Raising a lower bound one operator at a time: 5 electrons in 5 orbitals of V(CH₃)₂ with its V–C2 and V–C6 bonds stretched to 2.85 Å

V(CH₃)₂, bent to 120°, with its V–C2 and V–C6 bonds stretched from 2.07 to 2.85 Å. Its heavy atoms lie in the yz plane. We keep 5 electrons in 5 localized ROHF/def2-SVP orbitals of the quartet, and freeze the other 36. Filled in the mean field: 1 = σ(V–C2). Half filled: 2 = d(V), 3 = dxz(V), 4 = d′(V). Empty: 5 = σ*(C2–V–C6).

Let a_p and b_p remove an up and a down electron from orbital p, and E_pq = a_p†a_q + b_p†b_q. Then H = Σ h_pq E_pq + ½ Σ (pq|rs) (E_pq E_rs − δ_qr E_ps) is defined by these rounded integrals, with h_pq = h_qp and (pq|rs) = (qp|rs) = (rs|pq). Any others are set to zero. That can drop small repulsion integrals. With that and the rounding, this H is only a model of the active space. Energies are in millihartree.
h11 = −1543, h22 = −2367, h33 = −2363, h44 = −2338, h55 = −1176, h12 = −6, h13 = −1, h14 = −65, h15 = 34, h24 = −1, h25 = 11, h45 = 116
(11|11) = 447, (11|22) = 257, (11|33) = 261, (11|44) = 259, (11|55) = 258, (22|22) = 751, (22|33) = 685, (22|44) = 674, (22|55) = 276, (33|33) = 746, (33|44) = 702, (33|55) = 277, (44|44) = 723, (44|55) = 276, (55|55) = 246
(12|12) = 2, (13|13) = 3, (14|14) = 4, (15|15) = 61, (23|23) = 34, (24|24) = 34, (25|25) = 5, (34|34) = 16, (35|35) = 5, (45|45) = 11
(11|12) = 2, (11|14) = 10, (11|15) = 90, (11|24) = 3, (11|25) = −2, (11|45) = −10, (22|14) = 17, (22|15) = −44, (22|25) = −3, (22|45) = −48, (33|12) = 2, (33|14) = 19, (33|15) = −43, (33|24) = −4, (33|25) = −6, (33|45) = −53, (44|12) = 2, (44|14) = 20, (44|15) = −43, (44|25) = −6, (44|45) = −55, (55|14) = 4, (55|15) = 15, (55|45) = −9
(12|25) = −2, (13|23) = 2, (13|35) = −3, (14|45) = −5, (15|45) = 2, (23|34) = 2, (23|35) = −3, (24|25) = −3, (24|45) = −2, (34|35) = −2

E₀ is the lowest energy of this finite-basis H for N↑ = 4 up and N↓ = 1 down electrons. Write u_p = a_p†a_p and d_p = b_p†b_p for the occupations. ⟨H⟩ is linear in the moments, the expectation values of normal-ordered products, which make up the reduced density matrices (RDMs). As H is real, we can take the state to be real, so that a product and its adjoint have the same moment. Minimizing ⟨H⟩ over all values of the moments that meet a chosen set of necessary conditions is a semidefinite program, and gives a lower bound (the variational 2-RDM method, or bootstrap).

The N-representability conditions that we impose are:
- Sum rules: ⟨(N↑ − 4)X⟩ = ⟨(N↓ − 1)X⟩ = 0, where X is 1, a_p†a_q or b_p†b_q.
- Box bounds: a product of occupations has a moment between 0 and 1, and any other moment is within ±0.5.
- ⟨A†A⟩ ≥ 0 for each single operator A that is a product of one or two creators or annihilators.
- The square O†O has ⟨O†O⟩ ≥ 0 for every real combination O of the operators in a chosen basis, so that their moment matrix ⟨A†B⟩ is positive semidefinite. It has a block for each way of changing N↑ and N↓: a†a (with b†b and 1), a†b, b†a, aa, ba, bb, a†a†, a†b†, b†b†, a, b, a† and b†. Complete blocks give the P (pair), Q (hole pair) and G (particle–hole) conditions.

This H is small enough to diagonalize, so we do that first. To make a trial state, we take the main kets of the exact lowest state, and optimize and round their amplitudes. This trial state, which we don't normalize, gives an upper bound. In its kets, pq creates the singlet pair a_p†b_q† + a_q†b_p†, pp creates a_p†b_p†, and a lone p creates a_p†.
ψ = 500|11 2 3 4⟩ − 52|55 2 3 4⟩ + 32|14 2 3 5⟩ − 10|34 1 2 5⟩ + 8|24 1 3 5⟩ + 4|44 2 3 5⟩ + 3|15 2 3 4⟩
Its energy is U ≈ −6191.833, and its correlation energy, counted from its first ket, is 6.8. The orbitals hold 1.97, 1.00, 1.00, 1.00 and 0.03 electrons. By the gap we mean U minus the lower bound, and by a gain or loss a rise or fall of the lower bound. We also solve with complete blocks beforehand, and use that bound and E₀ to judge our progress and decide when to stop.

We start with the operators that act only within orbitals {1, 5}, {2, 4} or {3}:
Complete blocks: a, b, a†, b†
Block a†a: 1, u1, a1†a5, u2, a2†a4, u3, a4†a2, u4, a5†a1, u5, d1, b1†b5, d2, b2†b4, d3, b4†b2, d4, b5†b1, d5
Block a†b: a1†b1, a1†b5, a2†b2, a2†b4, a3†b3, a4†b2, a4†b4, a5†b1, a5†b5
Block b†a: b1†a1, b1†a5, b2†a2, b2†a4, b3†a3, b4†a2, b4†a4, b5†a1, b5†a5
Block aa: a5a1, a4a2
Block ba: b1a1, b5a1, b2a2, b4a2, b3a3, b2a4, b4a4, b1a5, b5a5
Block bb: b5b1, b4b2
Block a†a†: a1†a5†, a2†a4†
Block a†b†: a1†b1†, a1†b5†, a2†b2†, a2†b4†, a3†b3†, a4†b2†, a4†b4†, a5†b1†, a5†b5†
Block b†b†: b1†b5†, b2†b4†
The bound is then −6649.

At each step we look for single operators or small groups that would rule out the current minimizer, and shortlist them, mainly by cheap estimates that use ψ. We try each candidate by solving again, and keep the one that raises the bound most per operator. Those that we show or work through are picked afterwards: the winner, and a sample that favours large gains and violations. Choices are made before rounding, and ties or very near ties are broken arbitrarily. Gains, losses and computed bounds follow from the rounded gaps, so a very small gain or loss shows as zero. Moments, matrix entries, weights and other diagnostics are each rounded from unrounded values, so they can disagree in the last digits, or show as zero when small. Numbers are computed in floating point unless they are called proved. Proved bounds are rounded outwards, and the windows between them come from the printed numbers, as do percentages. By the minimizer we mean the optimal moments, taken near their analytic centre if they aren't unique.

The dual solution is a certificate: it writes ⟨H⟩ as the bound plus nonnegative terms, such as weighted squares. A term's slack is its value in ψ, so the slacks add up to the gap and show where the bound, or ψ, falls short. In a tight certificate, an operator's square can therefore have a large weight only if the operator nearly annihilates ψ. A certificate's split into squares isn't unique, so squares that we quote in different places can come from different splits.

Step 1. The gap is 457. We try 30 candidates, and show 12.
(a) The minimizer has ⟨d3a4†a5⟩ = 0.5 (0.00 in ψ; coefficient −106 in ⟨H⟩, counting every term with this moment), ⟨a4†b2†b4a5⟩ = 0.5 (0.00 in ψ; coefficient −4 in ⟨H⟩), ⟨u5⟩ = 0.05, ⟨d2⟩ = 0.00, ⟨d3⟩ = 0.00, ⟨u4u5⟩ = 0.02, ⟨d2d4⟩ = 0 and ⟨d3b2†b4⟩ = 0.00. For O = a4†a5 − 0.7 d3 − 0.7 b4†b2,
⟨O†O⟩ = [⟨u5⟩ − ⟨u4u5⟩] + 0.49⟨d3⟩ + 0.49[⟨d2⟩ − ⟨d2d4⟩] − 1.4⟨d3a4†a5⟩ − 1.4⟨a4†b2†b4a5⟩ + 0.98⟨d3b2†b4⟩ = 0.03 + 0.00 + 0.00 − 0.70 − 0.70 + 0.00 = −1.37, against less than 0.01 in ψ.
Adding a4†a5 would constrain ⟨d5a4†a5⟩, ⟨d1a4†a5⟩, ⟨u3a4†a5⟩, ⟨u1a4†a5⟩ and 9 more, whose box-bound terms have slack 39 + 38 + 22 + 19 + 52 = 170. It gains 174.
(b) The minimizer has ⟨a2†b3†b5a3⟩ = 0.5 (0.00 in ψ; coefficient −6 in ⟨H⟩), ⟨u3⟩ = 1.00, ⟨u2u3⟩ = 1.00 and ⟨d3d5⟩ = 0. For O = a2†a3 − b5†b3,
⟨O†O⟩ = [⟨u3⟩ − ⟨u2u3⟩] + [⟨d3⟩ − ⟨d3d5⟩] − 2⟨a2†b3†b5a3⟩ = 0.00 + 0.00 − 1.00 = −1.00, against less than 0.01 in ψ.
Adding a2†a3 and b5†b3 would constrain ⟨a2†b3†b5a3⟩, whose box-bound term has slack 3. They gain 3, though neither helps alone.
(c) The minimizer has ⟨a3†b3†b5a4⟩ = 0.5 (0.00 in ψ; coefficient −4 in ⟨H⟩), ⟨u4⟩ = 0.97, ⟨d5⟩ = 0.02, ⟨u3d3⟩ = 0 and ⟨u4d5⟩ = 0.02. For O = a3†b3† − a4†b5†,
⟨O†O⟩ = [1 − ⟨u3⟩ − ⟨d3⟩ + ⟨u3d3⟩] + [1 − ⟨u4⟩ − ⟨d5⟩ + ⟨u4d5⟩] − 2⟨a3†b3†b5a4⟩ = 0.00 + 0.03 − 1.00 = −0.97, against less than 0.01 in ψ.
Adding a4†b5† would constrain ⟨d5a4†a5⟩, ⟨d5a1†a4⟩, ⟨u4b4†b5⟩, ⟨a2†b2†b5a4⟩ and 4 more, whose box-bound terms have slack 39 + 13 + 7 + 3 + 9 = 71. It gains 73.
Gains from other candidates: a4†a1 → 55; a5†a4 → 147; b1†b4 → 79; b2†b5, b4†b5 and b5†b4 → 173; b4†b5 → 156; b4†b5, b5†b2 and b5†b4 → 173; b5†b4 → 148; b4a1 → 46; b5a4 → 72.
We keep a4†a5, which moves an electron from σ*(C2–V–C6) to d′(V). Since a4†a5 takes an electron from the nearly empty σ*(C2–V–C6), it nearly annihilates ψ, and its square averages to only 0.0008 there. The new certificate has a4†a5 in the square of d5 + 0.97 d1 + 0.25 a4†a5 − 1.43 + …, with weight 153.

In tables, O combines the new operators, and perhaps some already in the basis, so that its square has a negative average at the minimizer.

Step 2. The gap is 283.1. We try 31 candidates, and show 8.
Terms with most slack, taking at most one from each block: 78(0.5 + ⟨u5b4†b5⟩) has 39; 76(0.5 + ⟨u1b4†b5⟩) has 38; 70(0.5 + ⟨d1b4†b5⟩) has 35.
The off-diagonal moments that lower the minimizer's energy most, relative to ψ, are ⟨u4b4†b5⟩ = 0.5 (0.00 in ψ; coefficient −110 in ⟨H⟩), ⟨u3b4†b5⟩ = 0.5 (0.00 in ψ; coefficient −106 in ⟨H⟩), ⟨d3b4†b5⟩ = 0.5 (0.00 in ψ; coefficient −102 in ⟨H⟩) and ⟨u4b1†b4⟩ = −0.5 (0.00 in ψ; coefficient 40 in ⟨H⟩).
The minimizer has ⟨d2a1†a2⟩ = 0.5 (0.00 in ψ; coefficient 0 in ⟨H⟩), ⟨u2⟩ = 1.00, ⟨d2⟩ = 0.00 and ⟨u1u2⟩ = 0.98. For O = a1†a2 − d2,
⟨O†O⟩ = [⟨u2⟩ − ⟨u1u2⟩] + ⟨d2⟩ − 2⟨d2a1†a2⟩ = 0.02 + 0.00 − 1.00 = −0.98, against 0.01 in ψ.
Adding a1†a2 would constrain ⟨u4a1†a2⟩, ⟨d2a1†a2⟩ and ⟨d5a1†a2⟩, whose box-bound terms have slack 2 + 2 + 2 = 6. It gains 8.8. The new minimizer satisfies this square mainly by moving ⟨d2a1†a2⟩ from 0.5 to 0.00.
Other candidates:
add | O | ⟨O†O⟩ | in ψ | gain
a2†a5 | a2†a5 − 0.7 d3 − 0.7 b4†b2 | −1.4 | <0.01 | 17.0
b4†b5 | b4†b5 − 0.7 d3 + 0.7 b4†b2 | −1.4 | 0.01 | 154.6
b5†b4 | b5†b4 − 0.7 a2†a4 − 0.7 d3 | −1.4 | <0.01 | 149.9
a2†b5 | a2†b5 + a4†b2 | −1.0 | 0 | 13.7
a5†b4 | a5†b4 − a5†b5 | −1.0 | <0.01 | 61.7
b4a5 | b3a3 − b4a5 | −1.0 | <0.01 | 61.3
a2†b3†, a3†b5† | a2†b3† − a3†b5† | −1.0 | <0.01 | 3.0
We keep b4†b5, which moves an electron from σ*(C2–V–C6) to d′(V). Since b4†b5 takes an electron from the nearly empty σ*(C2–V–C6), it nearly annihilates ψ, and its square averages to only 0.011 there. The new certificate has b4†b5 in the square of u5 + 0.97 u1 + 0.22 b4†b5 − 1.57 + …, with weight 174.

Step 3. The gap is 128.5. We try 29 candidates, and show 11.
Slack in each block or other part of the certificate, leaving out any that rounds to zero: box bounds 128, b 1.
Terms with most slack: 26(0.5 − ⟨d5a1†a4⟩) has 13; 26(0.5 − ⟨u5b1†b4⟩) has 13.
(a) The minimizer has ⟨u4a1†a2⟩ = −0.5 (0.00 in ψ; coefficient 4 in ⟨H⟩), ⟨d3a1†a4⟩ = −0.5 (0.00 in ψ; coefficient 38 in ⟨H⟩), ⟨u4⟩ = 1.00, ⟨d3⟩ = 0.00, ⟨u1u4⟩ = 0.98, ⟨u2u4⟩ = 1.00 and ⟨d3a2†a4⟩ = 0.00. For O = a1†a4 − 0.7 a2†a4 + 0.7 d3,
⟨O†O⟩ = [⟨u4⟩ − ⟨u1u4⟩] + 0.49[⟨u4⟩ − ⟨u2u4⟩] + 0.49⟨d3⟩ + 1.4⟨u4a1†a2⟩ + 1.4⟨d3a1†a4⟩ − 0.98⟨d3a2†a4⟩ = 0.02 + 0.00 + 0.00 − 0.70 − 0.70 + 0.00 = −1.38, against 0.01 in ψ.
Adding a1†a4 would constrain ⟨d5a1†a4⟩, ⟨d1a1†a4⟩, ⟨d4a1†a4⟩, ⟨u3a1†a4⟩ and 2 more, whose box-bound terms have slack 13 + 7 + 3 + 2 + 4 = 29. It gains 29.0.
(b) The minimizer has ⟨a2†b2†b5a4⟩ = 0.5 (0.00 in ψ; coefficient −6 in ⟨H⟩), ⟨d2⟩ = 0.00 and ⟨d2d5⟩ = 0. For O = a2†a4 − b5†b2,
⟨O†O⟩ = [⟨u4⟩ − ⟨u2u4⟩] + [⟨d2⟩ − ⟨d2d5⟩] − 2⟨a2†b2†b5a4⟩ = 0.00 + 0.00 − 1.00 = −1.00, against less than 0.01 in ψ.
Adding b5†b2 would constrain ⟨a2†b5†b2a4⟩, ⟨a2†b2†b5a4⟩, ⟨u3b2†b5⟩, ⟨u4b2†b5⟩ and 3 more, whose box-bound terms have slack 3 + 3 + 3 + 3 + 5 = 17. It gains 17.0.
(c) The minimizer has ⟨d2b1†b4⟩ = 0.5 (0.00 in ψ; coefficient 34 in ⟨H⟩), ⟨d4b1†b2⟩ = −0.5 (0.00 in ψ; coefficient 4 in ⟨H⟩), ⟨d4⟩ = 0.00, ⟨d1d4⟩ = 0, ⟨d2d4⟩ = 0 and ⟨b2†b4⟩ = 0.00. For O = b1†b4 − 0.7 d2 − 0.7 b2†b4,
⟨O†O⟩ = [⟨d4⟩ − ⟨d1d4⟩] + 0.49⟨d2⟩ + 0.49[⟨d4⟩ − ⟨d2d4⟩] − 1.4⟨d2b1†b4⟩ + 1.4⟨d4b1†b2⟩ + 0.98⟨b2†b4⟩ = 0.00 + 0.00 + 0.00 − 0.70 − 0.70 + 0.00 = −1.40, against less than 0.01 in ψ.
Adding b1†b4 would constrain ⟨u5b1†b4⟩, ⟨u1b1†b4⟩, ⟨u4b1†b4⟩, ⟨u3b1†b4⟩ and 2 more, whose box-bound terms have slack 13 + 7 + 3 + 2 + 4 = 29. It gains 29.1.
Gains from other candidates: a2†a1 → 8.8; a4†a1 → 29.0; b2†b5 → 17.0; a4†b5 → 21.0; b5a2 → 11.0; b4a5 → 21.0; a2†b5† → 10.8; a4†b5† → 21.0.
We keep b1†b4, which moves an electron from d′(V) to σ(V–C2).

Step 4. The gap is 99.4. We try 30 candidates, and show 6.
Off the diagonal, the energy is lowered most by ⟨d4a1†a4⟩ = −0.5 (0.00 in ψ; coefficient 40 in ⟨H⟩), ⟨u3a1†a4⟩ = −0.5 (0.00 in ψ; coefficient 38 in ⟨H⟩), ⟨d3a1†a4⟩ = −0.5 (0.00 in ψ; coefficient 38 in ⟨H⟩) and ⟨d3a2†a5⟩ = 0.5 (0.00 in ψ; coefficient −12 in ⟨H⟩).
The minimizer has ⟨u4a1†a2⟩ = −0.5 (0.00 in ψ; coefficient 4 in ⟨H⟩), ⟨d3a1†a4⟩ = −0.5 (0.00 in ψ; coefficient 38 in ⟨H⟩), ⟨u1⟩ = 0.99, ⟨u2⟩ = 1.00, ⟨d3⟩ = 0.00, ⟨u1u4⟩ = 0.98, ⟨u2u4⟩ = 1.00, ⟨a1†a2⟩ = 0.00 and ⟨d3a2†a4⟩ = 0.00. For O = a4†a1 − 0.7 a4†a2 + 0.7 d3,
⟨O†O⟩ = [⟨u1⟩ − ⟨u1u4⟩] + 0.49[⟨u2⟩ − ⟨u2u4⟩] + 0.49⟨d3⟩ − 1.4[⟨a1†a2⟩ − ⟨u4a1†a2⟩] + 1.4⟨d3a1†a4⟩ − 0.98⟨d3a2†a4⟩ = 0.01 + 0.00 + 0.00 − 0.70 − 0.70 + 0.00 = −1.39, against less than 0.01 in ψ.
Adding a4†a1 would constrain ⟨d5a1†a4⟩, ⟨d1a1†a4⟩, ⟨d4a1†a4⟩, ⟨u3a1†a4⟩ and 2 more, whose box-bound terms have slack 13 + 7 + 3 + 2 + 4 = 29. It gains 29.1.
Other candidates:
add | O | ⟨O†O⟩ | in ψ | gain
a1†a4 | a1†a4 − 0.7 a2†a4 + 0.7 d3 | −1.4 | 0.01 | 29.0
a2†a5 | a2†a5 − 0.7 d3 − 0.7 b4†b2 | −1.4 | <0.01 | 17.1
b1†b2 | b1†b2 − b1†b5 | −1.0 | 0.01 | 5.1
b5a4 | b3a3 − b5a4 | −1.0 | 0.01 | 21.0
a4†b5† | a1†b5† − a4†b5† | −1.0 | <0.01 | 21.1
We keep a4†a1, which moves an electron from σ(V–C2) to d′(V).

Step 5. The gap is 70.3. We try 30 candidates, and show 9.
Terms with most slack: 6.0(0.5 − ⟨a2†b5†b3a3⟩) has 3.0; 6.0(0.5 − ⟨a2†b3†b5a3⟩) has 3.0.
Off the diagonal, the energy is lowered most by ⟨d3a2†a5⟩ = 0.5 (0.00 in ψ; coefficient −12 in ⟨H⟩), ⟨d4a2†a5⟩ = 0.5 (0.00 in ψ; coefficient −12 in ⟨H⟩), ⟨u3b2†b5⟩ = 0.5 (0.00 in ψ; coefficient −12 in ⟨H⟩) and ⟨u4b2†b5⟩ = 0.5 (0.00 in ψ; coefficient −12 in ⟨H⟩).
The minimizer has ⟨d3a2†a5⟩ = 0.5 (0.00 in ψ; coefficient −12 in ⟨H⟩), ⟨d4a2†a5⟩ = 0.5 (0.00 in ψ; coefficient −12 in ⟨H⟩), ⟨u5⟩ = 0.02, ⟨d3⟩ = 0.00, ⟨d4⟩ = 0.00, ⟨u2u5⟩ = 0.02 and ⟨d3d4⟩ = 0. For O = a2†a5 − 0.7 d3 − 0.7 d4,
⟨O†O⟩ = [⟨u5⟩ − ⟨u2u5⟩] + 0.49⟨d3⟩ + 0.49⟨d4⟩ − 1.4⟨d3a2†a5⟩ − 1.4⟨d4a2†a5⟩ + 0.98⟨d3d4⟩ = 0.00 + 0.00 + 0.00 − 0.70 − 0.70 + 0.00 = −1.40, against less than 0.01 in ψ.
Adding a2†a5 would constrain ⟨a2†b4†b2a5⟩, ⟨d3a2†a5⟩, ⟨a2†b2†b4a5⟩, ⟨d4a2†a5⟩ and 3 more, whose box-bound terms have slack 3 + 3 + 3 + 3 + 5 = 17. It gains 17.0.
Other candidates:
add | O | ⟨O†O⟩ | in ψ | gain
b1†b2 | b1†b2 − b1†b5 | −1.0 | 0.01 | 5.0
b2†b5 | b2†b5 − 0.7 a2†a4 − 0.7 d3 | −1.4 | 0.01 | 17.0
b5†b2 | b5†b2 − 0.7 a2†a4 − 0.7 d3 | −1.4 | <0.01 | 17.0
a2†b5 | a2†b5 + a4†b2 | −1.0 | 0 | 11.0
b4†a5 | b4†a5 + 0.4 b2†a2 + 0.4 b3†a3 | −0.46 | 0.33 | 6.7
b5a2 | b5a2 − b3a3 | −1.0 | 0.01 | 10.9
b5a4 | b3a3 − b5a4 | −1.0 | 0.01 | 8.0
a2†b5† | a2†b5† − a3†b3† | −1.0 | <0.01 | 10.7
We keep a2†a5, which moves an electron from σ*(C2–V–C6) to d(V).

Step 6. The gap is 53.3. We try 30 candidates, and show 10.
add | O | ⟨O†O⟩ | in ψ | gain
a3†a5, b2†b3, b3†b2 | a3†a5 − 0.7 b2†b3 − 0.7 b3†b2 | −1.4 | <0.01 | 6.0
b5†b2 | b5†b2 − 0.7 a2†a4 − 0.7 d3 | −1.4 | <0.01 | 17.0
b2†b5 | b2†b5 − 0.7 a2†a4 − 0.7 d3 | −1.4 | 0.01 | 17.0
a2†b1 | a2†b1 + a2†b2 | −1.1 | <0.01 | 4.1
a4†b5 | a4†b2 + a4†b5 | −1.0 | 0 | 8.0
a5†b4 | a3†b3 + a5†b4 | −1.0 | <0.01 | 2.1
b2a5 | b3a3 − b2a5 | −1.0 | <0.01 | 8.0
a1†b2† | a1†b2† + a3†b3† | −1.0 | 0.01 | 5.0
a2†b5† | a2†b5† − a3†b3† | −1.0 | <0.01 | 8.0
a5†b2† | a5†b1† + 0.9 a3†b3† − 0.7 a5†b2† | −0.89 | 0.48 | 4.9
We keep b5†b2, which moves an electron from d(V) to σ*(C2–V–C6).

Step 7. The gap is 36.3. We try 31 candidates, and show 7.
Terms with most slack: 6.0(0.5 − ⟨a2†b5†b3a3⟩) has 3.0; 6.0(0.5 − ⟨a2†b3†b5a3⟩) has 3.0; 6.0(0.5 − ⟨a3†b3†b2a5⟩) has 3.0.
(a) The minimizer has ⟨d2a1†a2⟩ = 0.5 (0.00 in ψ; coefficient 0 in ⟨H⟩), ⟨u1⟩ = 0.99, ⟨d2⟩ = 0.00 and ⟨u1u2⟩ = 0.99. For O = a2†a1 − d2,
⟨O†O⟩ = [⟨u1⟩ − ⟨u1u2⟩] + ⟨d2⟩ − 2⟨d2a1†a2⟩ = 0.00 + 0.00 − 1.00 = −1.00, against less than 0.01 in ψ.
Adding a2†a1 would constrain ⟨d2a1†a2⟩ and ⟨d5a1†a2⟩, whose box-bound terms have slack 2.0 + 2.0 = 4.0. It gains 4.0.
(b) The minimizer has ⟨a3†b2†b3a5⟩ = 0.5 (0.00 in ψ; coefficient −6 in ⟨H⟩), ⟨d3⟩ = 0.00, ⟨u3d3⟩ = 0 and ⟨u5d2⟩ = 0.00. For O = a3†b3 + a5†b2,
⟨O†O⟩ = [⟨d3⟩ − ⟨u3d3⟩] + [⟨d2⟩ − ⟨u5d2⟩] − 2⟨a3†b2†b3a5⟩ = 0.00 + 0.00 − 1.00 = −1.00, against less than 0.01 in ψ.
Adding a5†b2 would constrain ⟨a3†b2†b3a5⟩ and ⟨u5b1†b2⟩, whose box-bound terms have slack 3.0 + 2.0 = 5.0. It gains 5.0.
Gains from other candidates: a2†b5 → 5.0; b2†a5 → 4.2; b5a4 → 2.0; b2a5 → 5.0; a2†b5† → 5.0.
We keep a5†b2, which moves an electron from d(V) to σ*(C2–V–C6) and flips its spin.

Step 8. The gap is 31.3. We try 30 candidates, and show 9.
Slack by part: box bounds 31.0, a†a 0.2, b 0.1.
(a) The minimizer has ⟨a2†b3†b5a3⟩ = 0.5 (0.00 in ψ; coefficient −6 in ⟨H⟩), ⟨d3⟩ = 0.00, ⟨d5⟩ = 0.01, ⟨u2d5⟩ = 0.01 and ⟨u3d3⟩ = 0. For O = a2†b5 + a3†b3,
⟨O†O⟩ = [⟨d5⟩ − ⟨u2d5⟩] + [⟨d3⟩ − ⟨u3d3⟩] − 2⟨a2†b3†b5a3⟩ = 0.00 + 0.00 − 1.00 = −1.00, against less than 0.01 in ψ.
Adding a2†b5 would constrain ⟨a2†b3†b5a3⟩ and ⟨d5a1†a2⟩, whose box-bound terms have slack 3.0 + 2.0 = 5.0. It gains 5.0.
(b) The minimizer has ⟨a2†b5†b3a3⟩ = 0.5 (0.00 in ψ; coefficient −6 in ⟨H⟩), ⟨u2⟩ = 1.00 and ⟨u3⟩ = 1.00. For O = a2†b5† − a3†b3†,
⟨O†O⟩ = [1 − ⟨u2⟩ − ⟨d5⟩ + ⟨u2d5⟩] + [1 − ⟨u3⟩ − ⟨d3⟩ + ⟨u3d3⟩] − 2⟨a2†b5†b3a3⟩ = 0.00 + 0.00 − 1.00 = −1.00, against less than 0.01 in ψ.
Adding a2†b5† would constrain ⟨a2†b5†b3a3⟩ and ⟨d5a1†a2⟩, whose box-bound terms have slack 3.0 + 2.0 = 5.0. It gains 5.0.
(c) The minimizer has ⟨d2a1†a2⟩ = 0.5 (0.00 in ψ; coefficient 0 in ⟨H⟩), ⟨d2⟩ = 0.00 and ⟨u1u2⟩ = 0.99. For O = a1†a2 − d2,
⟨O†O⟩ = [⟨u2⟩ − ⟨u1u2⟩] + ⟨d2⟩ − 2⟨d2a1†a2⟩ = 0.01 + 0.00 − 1.00 = −0.99, against 0.01 in ψ.
Adding a1†a2 would constrain ⟨d2a1†a2⟩ and ⟨d5a1†a2⟩, whose box-bound terms have slack 2.0 + 2.0 = 4.0. It gains 4.0.
Gains from other candidates: a2†a1 → 4.0; a2†a3, a3†a2 and b5†b3 → 6.0; a2†a3, a3†a4 and b5†b3 → 5.0; b1†b2 → 2.1; b1†a2 → 3.4; b5a2 → 5.0.
We keep a2†b5, which moves an electron from σ*(C2–V–C6) to d(V) and flips its spin.

Step 9. The gap is 26.25. We try 30 candidates, and show 13.
(a) The minimizer has ⟨d2a1†a2⟩ = 0.5 (0.00 in ψ; coefficient 0 in ⟨H⟩), ⟨d2⟩ = 0.00, ⟨u1d2⟩ = 0.00 and ⟨u2d2⟩ = 0.00. For O = a1†b2 + a2†b2,
⟨O†O⟩ = [⟨d2⟩ − ⟨u1d2⟩] + [⟨d2⟩ − ⟨u2d2⟩] − 2⟨d2a1†a2⟩ = 0.00 + 0.00 − 1.00 = −1.00, against less than 0.01 in ψ.
Adding a1†b2 would constrain ⟨d2a1†a2⟩ and ⟨a1†b3†b2a3⟩, whose box-bound terms have slack 2.0 + 2.0 = 4.0. It gains 4.00.
(b) The minimizer has ⟨a2†b1†b3a3⟩ = −0.5 (0.00 in ψ; coefficient 4 in ⟨H⟩), ⟨u2⟩ = 1.00, ⟨u3⟩ = 1.00, ⟨d1⟩ = 0.99, ⟨d3⟩ = 0.00, ⟨u2d1⟩ = 0.99 and ⟨u3d3⟩ = 0. For O = a2†b1† + a3†b3†,
⟨O†O⟩ = [1 − ⟨u2⟩ − ⟨d1⟩ + ⟨u2d1⟩] + [1 − ⟨u3⟩ − ⟨d3⟩ + ⟨u3d3⟩] + 2⟨a2†b1†b3a3⟩ = 0.00 + 0.00 − 1.00 = −1.00, against less than 0.01 in ψ.
Adding a2†b1† would constrain ⟨u2b1†b2⟩ and ⟨a2†b1†b3a3⟩, whose box-bound terms have slack 2.0 + 2.0 = 4.0. It gains 3.90.
(c) The minimizer has ⟨a1†b2†b3a3⟩ = −0.5 (0.00 in ψ; coefficient 4 in ⟨H⟩) and ⟨u1⟩ = 0.99. For O = a1†b2† + a3†b3†,
⟨O†O⟩ = [1 − ⟨u1⟩ − ⟨d2⟩ + ⟨u1d2⟩] + [1 − ⟨u3⟩ − ⟨d3⟩ + ⟨u3d3⟩] + 2⟨a1†b2†b3a3⟩ = 0.01 + 0.00 − 1.00 = −0.99, against 0.01 in ψ.
Adding a1†b2† would constrain ⟨d2a1†a2⟩ and ⟨a1†b2†b3a3⟩, whose box-bound terms have slack 2.0 + 2.0 = 4.0. It gains 3.98.
Gains from other candidates: a2†a1 → 2.00; a3†a1 and b3†b2 → 1.99; a4†b5 → 2.02; a5†b4 → 2.11; b2a1 → 3.99; b4a1 → 0.05; b1a2 → 3.94; b5a2 → 3.00; b2a5 → 3.00; b4a5 → 2.00.
We keep a1†b2, which moves an electron from d(V) to σ(V–C2) and flips its spin.

Step 10. The gap is 22.25. We try 32 candidates, and show 9.
Terms with most slack: 6.0(0.5 − ⟨a2†b5†b3a3⟩) has 3.0; 6.0(0.5 − ⟨a3†b3†b2a5⟩) has 3.0.
(a) The minimizer has ⟨a1†b2†b3a3⟩ = −0.5 (0.00 in ψ; coefficient 4 in ⟨H⟩), ⟨u1d2⟩ = 0.00 and ⟨u3d3⟩ = 0. For O = b2a1 + b3a3,
⟨O†O⟩ = ⟨u1d2⟩ + ⟨u3d3⟩ + 2⟨a1†b2†b3a3⟩ = 0.00 + 0.00 − 1.00 = −1.00, against less than 0.01 in ψ.
Adding b2a1 would constrain ⟨a1†b2†b3a3⟩, whose box-bound term has slack 2.0. It gains 2.00.
(b) The minimizer has ⟨a2†b1†b3a3⟩ = −0.5 (0.00 in ψ; coefficient 4 in ⟨H⟩) and ⟨u2d1⟩ = 0.99. For O = b3a3 + 0.4 b1a2,
⟨O†O⟩ = ⟨u3d3⟩ + 0.16⟨u2d1⟩ + 0.8⟨a2†b1†b3a3⟩ = 0.00 + 0.16 − 0.40 = −0.24, against 0.16 in ψ.
Adding b1a2 would constrain ⟨u2b1†b2⟩ and ⟨a2†b1†b3a3⟩, whose box-bound terms have slack 2.0 + 2.0 = 4.0. It gains 3.94.
(c) The minimizer has ⟨u2⟩ = 1.00, ⟨u3⟩ = 1.00, ⟨d1⟩ = 0.99 and ⟨d3⟩ = 0.00. For O = a2†b1† + a3†b3†,
⟨O†O⟩ = [1 − ⟨u2⟩ − ⟨d1⟩ + ⟨u2d1⟩] + [1 − ⟨u3⟩ − ⟨d3⟩ + ⟨u3d3⟩] + 2⟨a2†b1†b3a3⟩ = 0.00 + 0.00 − 1.00 = −1.00, against less than 0.01 in ψ.
Adding a2†b1† would constrain ⟨u2b1†b2⟩ and ⟨a2†b1†b3a3⟩, whose box-bound terms have slack 2.0 + 2.0 = 4.0. It gains 3.91.
Gains from other candidates: b1†b2 → 2.02; a2†b1 → 3.92; b1†a2 → 3.35; b5a4 → 2.00; a4†b1† → 0.02; a5†b2† → 2.92.
We keep b1a2, which takes a pair from σ(V–C2) and d(V).

Step 11. The gap is 18.31. We try 30 candidates, and show 12.
Slack by part: box bounds 18.0, a†a 0.1, ba 0.1, b 0.1.
(a) The minimizer has ⟨a3†b3†b2a5⟩ = 0.5 (0.00 in ψ; coefficient −6 in ⟨H⟩), ⟨u3d3⟩ = 0.00 and ⟨u5d2⟩ = 0.00. For O = b3a3 − b2a5,
⟨O†O⟩ = ⟨u3d3⟩ + ⟨u5d2⟩ − 2⟨a3†b3†b2a5⟩ = 0.00 + 0.00 − 1.00 = −1.00, against less than 0.01 in ψ.
Adding b2a5 would constrain ⟨a3†b3†b2a5⟩, whose box-bound term has slack 3.0. It gains 3.05.
(b) The minimizer has ⟨a2†b3†b1a3⟩ = −0.5 (0.00 in ψ; coefficient 4 in ⟨H⟩), ⟨d1⟩ = 0.99, ⟨d3⟩ = 0.00 and ⟨u2d1⟩ = 0.99. For O = a2†b1 − a3†b3,
⟨O†O⟩ = [⟨d1⟩ − ⟨u2d1⟩] + [⟨d3⟩ − ⟨u3d3⟩] + 2⟨a2†b3†b1a3⟩ = 0.00 + 0.00 − 1.00 = −1.00, against less than 0.01 in ψ.
Adding a2†b1 would constrain ⟨a2†b3†b1a3⟩, whose box-bound term has slack 2.0. It gains 2.01.
(c) The minimizer has ⟨a2†b5†b3a3⟩ = 0.5 (0.00 in ψ; coefficient −6 in ⟨H⟩), ⟨u2⟩ = 1.00, ⟨u3⟩ = 1.00, ⟨d5⟩ = 0.01 and ⟨u2d5⟩ = 0.01. For O = a2†b5† − a3†b3†,
⟨O†O⟩ = [1 − ⟨u2⟩ − ⟨d5⟩ + ⟨u2d5⟩] + [1 − ⟨u3⟩ − ⟨d3⟩ + ⟨u3d3⟩] − 2⟨a2†b5†b3a3⟩ = 0.00 + 0.00 − 1.00 = −1.00, against less than 0.01 in ψ.
Adding a2†b5† would constrain ⟨a2†b5†b3a3⟩, whose box-bound term has slack 3.0. It gains 3.01.
Gains from other candidates: a2†b1, a4†b5 and a5†b4 → 6.12; a4†b5 → 2.03; a5†b4 → 2.09; b1†a2 → 1.57; b2a1, b5a2 and b2a5 → 8.05; b5a2 → 3.01; a1†b2†, a2†b5† and a5†b2† → 7.94; a4†b5† → 2.01; a5†b2† → 2.92.
We keep b2a5, which takes a pair from d(V) and σ*(C2–V–C6). To see why b2a5 and b1a2 go together, note that b2a5|24 1 3 5⟩ = b1a2|11 2 3 4⟩. These kets have amplitudes 8 and 500 in ψ, so they cancel in b2a5 − 0.016 b1a2. Its square averages to 0.0000008 in ψ, against 0.00025 for b2a5 alone. The new certificate has b2a5 in the square of b2a5 + 0.9 b2a2 − 0.12 b4a2 − 0.05 b3a3 − 0.03 b1a2 + …, with weight 59, and its cross terms with b2a5 supply all of the coefficient −6 of ⟨a3†b3†b2a5⟩ in ⟨H⟩.

Step 12. The gap is 15.26. We try 30 candidates, and show 9.
Terms with most slack: 6.0(0.5 − ⟨a2†b5†b3a3⟩) has 3.0; 4.0(0.5 + ⟨a1†b2†b3a3⟩) has 2.0.
(a) The minimizer has ⟨a2†b5†b3a3⟩ = 0.5 (0.00 in ψ; coefficient −6 in ⟨H⟩), ⟨u2⟩ = 1.00, ⟨u3⟩ = 1.00, ⟨d3⟩ = 0.00, ⟨d5⟩ = 0.01, ⟨u2d5⟩ = 0.01 and ⟨u3d3⟩ = 0.00. For O = a2†b5† − a3†b3†,
⟨O†O⟩ = [1 − ⟨u2⟩ − ⟨d5⟩ + ⟨u2d5⟩] + [1 − ⟨u3⟩ − ⟨d3⟩ + ⟨u3d3⟩] − 2⟨a2†b5†b3a3⟩ = 0.00 + 0.00 − 1.00 = −1.00, against less than 0.01 in ψ.
Adding a2†b5† would constrain ⟨a2†b5†b3a3⟩, whose box-bound term has slack 3.0. It gains 3.01.
(b) The minimizer has ⟨a1†b2†b3a3⟩ = −0.5 (0.00 in ψ; coefficient 4 in ⟨H⟩), ⟨a3†b3†b4a5⟩ = 0.5 (0.00 in ψ; coefficient −4 in ⟨H⟩), ⟨u1d2⟩ = 0.00, ⟨u5d4⟩ = 0.00, ⟨a1†b2†b5a2⟩ = 0.00, ⟨a1†b2†b4a5⟩ = 0.00 and ⟨a2†b5†b4a5⟩ = 0. For O = b3a3 + 0.6 b2a1 − 0.6 b5a2 − 0.6 b4a5,
⟨O†O⟩ = ⟨u3d3⟩ + 0.36⟨u1d2⟩ + 0.36⟨u2d5⟩ + 0.36⟨u5d4⟩ + 1.2⟨a1†b2†b3a3⟩ − 1.2⟨a2†b5†b3a3⟩ − 1.2⟨a3†b3†b4a5⟩ − 0.72⟨a1†b2†b5a2⟩ − 0.72⟨a1†b2†b4a5⟩ + 0.72⟨a2†b5†b4a5⟩ = 0.00 (diagonal) − 1.80 (cross terms) = −1.80, against less than 0.01 in ψ.
Adding b2a1, b5a2 and b4a5 would constrain ⟨a2†b5†b3a3⟩, ⟨a1†b2†b3a3⟩ and ⟨a3†b3†b4a5⟩, whose box-bound terms have slack 3.0 + 2.0 + 2.0 = 7.0. They gain 7.02, and separately they gain 2.00, 3.00 and 2.02.
(c) The minimizer has ⟨a3†b4†b3a5⟩ = 0.5 (0.00 in ψ; coefficient −4 in ⟨H⟩) and ⟨d4⟩ = 0.00. For O = a3†b3 + a5†b4,
⟨O†O⟩ = [⟨d3⟩ − ⟨u3d3⟩] + [⟨d4⟩ − ⟨u5d4⟩] − 2⟨a3†b4†b3a5⟩ = 0.00 + 0.00 − 1.00 = −1.00, against less than 0.01 in ψ.
Adding a5†b4 would constrain ⟨a3†b4†b3a5⟩, whose box-bound term has slack 2.0. It gains 2.07.
Gains from other candidates: a3†a2, a3†a4 and b5†b3 → 4.99; a2†b1 → 2.03; a4†b5 → 2.02; b2a1 → 2.00; b5a2 → 3.00; a5†b4† → 1.97.
We keep a2†b5†, which puts a pair into d(V) and σ*(C2–V–C6).

Step 13. The gap is 12.25. We try 29 candidates, and show 10.
(a) The minimizer has ⟨a3†b4†b3a5⟩ = 0.5 (0.00 in ψ; coefficient −4 in ⟨H⟩), ⟨a3†b3†b4a5⟩ = 0.5 (0.00 in ψ; coefficient −4 in ⟨H⟩), ⟨u5⟩ = 0.02, ⟨d3⟩ = 0.00, ⟨d4⟩ = 0.00, ⟨u3u5⟩ = 0.02 and ⟨d3d4⟩ = 0. For O = a3†a5 − 0.7 b3†b4 − 0.7 b4†b3,
⟨O†O⟩ = [⟨u5⟩ − ⟨u3u5⟩] + 0.49[⟨d4⟩ − ⟨d3d4⟩] + 0.49[⟨d3⟩ − ⟨d3d4⟩] − 1.4⟨a3†b4†b3a5⟩ − 1.4⟨a3†b3†b4a5⟩ = 0.00 + 0.00 + 0.00 − 0.70 − 0.70 = −1.40, against less than 0.01 in ψ.
Adding a3†a5, b3†b4 and b4†b3 would constrain ⟨a3†b4†b3a5⟩ and ⟨a3†b3†b4a5⟩, whose box-bound terms have slack 2.0 + 2.0 = 4.0. They gain 3.99, though none of them helps alone.
(b) The minimizer has ⟨u3d3⟩ = 0.00 and ⟨u5d4⟩ = 0.00. For O = a3†b3 + a5†b4,
⟨O†O⟩ = [⟨d3⟩ − ⟨u3d3⟩] + [⟨d4⟩ − ⟨u5d4⟩] − 2⟨a3†b4†b3a5⟩ = 0.00 + 0.00 − 1.00 = −1.00, against less than 0.01 in ψ.
Adding a5†b4 would constrain ⟨a3†b4†b3a5⟩, whose box-bound term has slack 2.0. It gains 2.07.
(c) For O = b3a3 − b4a5,
⟨O†O⟩ = ⟨u3d3⟩ + ⟨u5d4⟩ − 2⟨a3†b3†b4a5⟩ = 0.00 + 0.00 − 1.00 = −1.00, against less than 0.01 in ψ.
Adding b4a5 would constrain ⟨a3†b3†b4a5⟩, whose box-bound term has slack 2.0. It gains 2.01.
Gains from other candidates: a2†b1 → 2.02; a4†b5 → 2.02; b2a1 → 2.00; b2a1, b5a4 and b4a5 → 6.02; a1†b2†, a4†b5† and a5†b4† → 5.97; a4†b5† → 2.00; a5†b4† → 1.97.
We keep a5†b4, which moves an electron from d′(V) to σ*(C2–V–C6) and flips its spin.

Step 14. The gap is 10.18. We try 29 candidates, and show 7.
Slack by part: box bounds 10.0, a†a 0.1, b 0.1.
Off the diagonal, the energy is lowered most by ⟨a1†b2†b3a3⟩ = −0.5 (0.00 in ψ; coefficient 4 in ⟨H⟩), ⟨a2†b3†b1a3⟩ = −0.5 (0.00 in ψ; coefficient 4 in ⟨H⟩), ⟨a3†b5†b3a4⟩ = 0.5 (0.00 in ψ; coefficient −4 in ⟨H⟩) and ⟨a3†b3†b5a4⟩ = 0.5 (0.00 in ψ; coefficient −4 in ⟨H⟩).
add | O | ⟨O†O⟩ | in ψ | gain
a2†b1 | a2†b1 − a3†b3 | −1.0 | <0.01 | 2.01
a4†b5 | a3†b3 + a4†b5 | −1.0 | <0.01 | 2.01
b2a1, b5a4, b4a5 | b3a3 + 0.6 b2a1 − 0.6 b5a4 − 0.6 b4a5 | −1.8 | <0.01 | 6.03
b5a4 | b3a3 − b5a4 | −1.0 | 0.01 | 2.00
b4a5 | b3a3 − b4a5 | −1.0 | <0.01 | 2.03
a4†b5† | a3†b3† − a4†b5† | −1.0 | <0.01 | 2.00
a5†b4† | a3†b3† − 0.4 a5†b4† | −0.24 | 0.16 | 1.99
We keep b4a5, which takes a pair from d′(V) and σ*(C2–V–C6). The new certificate has b4a5 in the square of b5a1 − 0.72 b5a5 − 0.44 b4a5 + 0.14 b3a3 + …, with weight 33, and its cross terms with b4a5 supply all of the coefficient −4 of ⟨a3†b3†b4a5⟩ in ⟨H⟩.

Steps 15 to 18, showing only what we keep:
step | gap | add | O | ⟨O†O⟩ | in ψ | gain
15 | 8.15 | a2†b1 | a2†b1 − a3†b3 | −1.0 | <0.01 | 2.01
16 | 6.14 | a4†b5 | a3†b3 + a4†b5 | −1.0 | <0.01 | 2.01
17 | 4.13 | a4†b5† | a3†b3† − a4†b5† | −1.0 | <0.01 | 2.00
18 | 2.127 | a1†b2† | a1†b2† + a3†b3† | −1.0 | 0.01 | 2.001

With 18 operators added, the bound is −6191.959 and the gap is 0.126. We stop here, because little is left to gain in this way.

If a square averages to −v at the minimizer, forcing it up to zero should raise the bound by about kv²/2, where k is its stiffness. A new operator often gains more than that, since it allows other squares too. One extra solve gives the stiffness of every square: 1/k = gᵀ(∇²Φ)⁻¹g, where g is the gradient of that average with respect to the independent moments, and Φ = −μ Σ log det is the interior-point solver's barrier, summed over the blocks and scalar inequalities, at the central path's point with μ = gap/200. These estimates can be a poor guide, so we leave them out at steps where box bounds account for much of the gap, and out of a step's table, or its set of worked examples, if that has an estimate far above the gap.

To judge what completing one block would gain, we can add up kv²/2 over the negative eigenvectors that it would have at the last minimizer:
block | lowest eigenvalue | Σ kv²/2 | gain
a†a | −0.027 | <0.001 | 0.115
a†b | −0.018 | <0.001 | 0.110
b†a | −0.019 | <0.001 | 0.000
aa | 0.0013 | 0 | 0.000
ba | −0.023 | <0.001 | 0.039
bb | −0.00063 | 0.004 | 0.009
a†a† | −0.00030 | 0.007 | 0.010
a†b† | −0.018 | <0.001 | 0.076
b†b† | 0.0011 | 0 | 0.000
Completing every block, which gives all of P, Q and G, would leave a gap of 0.011. Adding the T1 and T2 conditions as well, ⟨O†O + OO†⟩ ≥ 0 for every cubic O, would leave 0.011.

To see which of the first 17 choices still matter, we take each out of the final basis in turn:
operators | gain when added | loss if removed now
a4†a5 | 174 | 60.5
b4†b5 | 154.6 | 43.0
b1†b4 | 29.1 | 14.27
a4†a1 | 29.1 | 14.00
a2†a5 | 17.0 | 1.002
b5†b2 | 17.0 | 1.001
a5†b2 | 5.0 | 3.00
a2†b5 | 5.0 | 3.00
a1†b2 | 4.00 | 2.004
b1a2 | 3.94 | 1.961
b2a5 | 3.05 | 3.03
a2†b5† | 3.01 | 3.00
a5†b4 | 2.07 | 2.061
b4a5 | 2.03 | 2.025
a2†b1 | 2.01 | 2.010
a4†b5 | 2.01 | 2.004
a4†b5† | 2.00 | 2.005

The sum-of-squares certificate for the conditions that we chose, rounded to rational numbers and verified in exact arithmetic, proves E₀ ≥ −6191.960. These are some of its main squares:
weight | operator | slack
347 | u1 + 0.97 d5 + 0.73 d1 − 1.92 + … | 0.004
333 | a1†b5 + 0.14 a5†b5 − 0.1 a5†b1 − 0.1 a1†b1 + … | 0.0002
125 | a1†b1† + 0.25 a1†b5† − 0.18 a2†b2† + 0.13 a5†b1† + … | 0.008
46 | b1†b5 + 0.29 a1†a5 − 0.23 b1†b4 + 0.19 u5 + … | 0.003
29 | b5a5 − 0.91 b5a1 + 0.68 b4a4 + 0.54 b2a2 + … | 0.005
16 | d1 + 0.97 u5 + 0.68 a1†a5 − 0.82 + … | 0.003
Note that u1|11 2 3 4⟩ = |11 2 3 4⟩. So this ket of ψ is annihilated by u1 − 1. Its square averages to 0.014 in ψ, against 1.0 for u1 alone.

With the trial state, we have proved −6191.960 ≤ E₀ ≤ −6191.833, a window of 0.127, or 1.9% of ψ's correlation energy. Our earlier diagonalization gave E₀ ≈ −6191.844, so the lower bound is off by 0.116 and the upper by 0.011.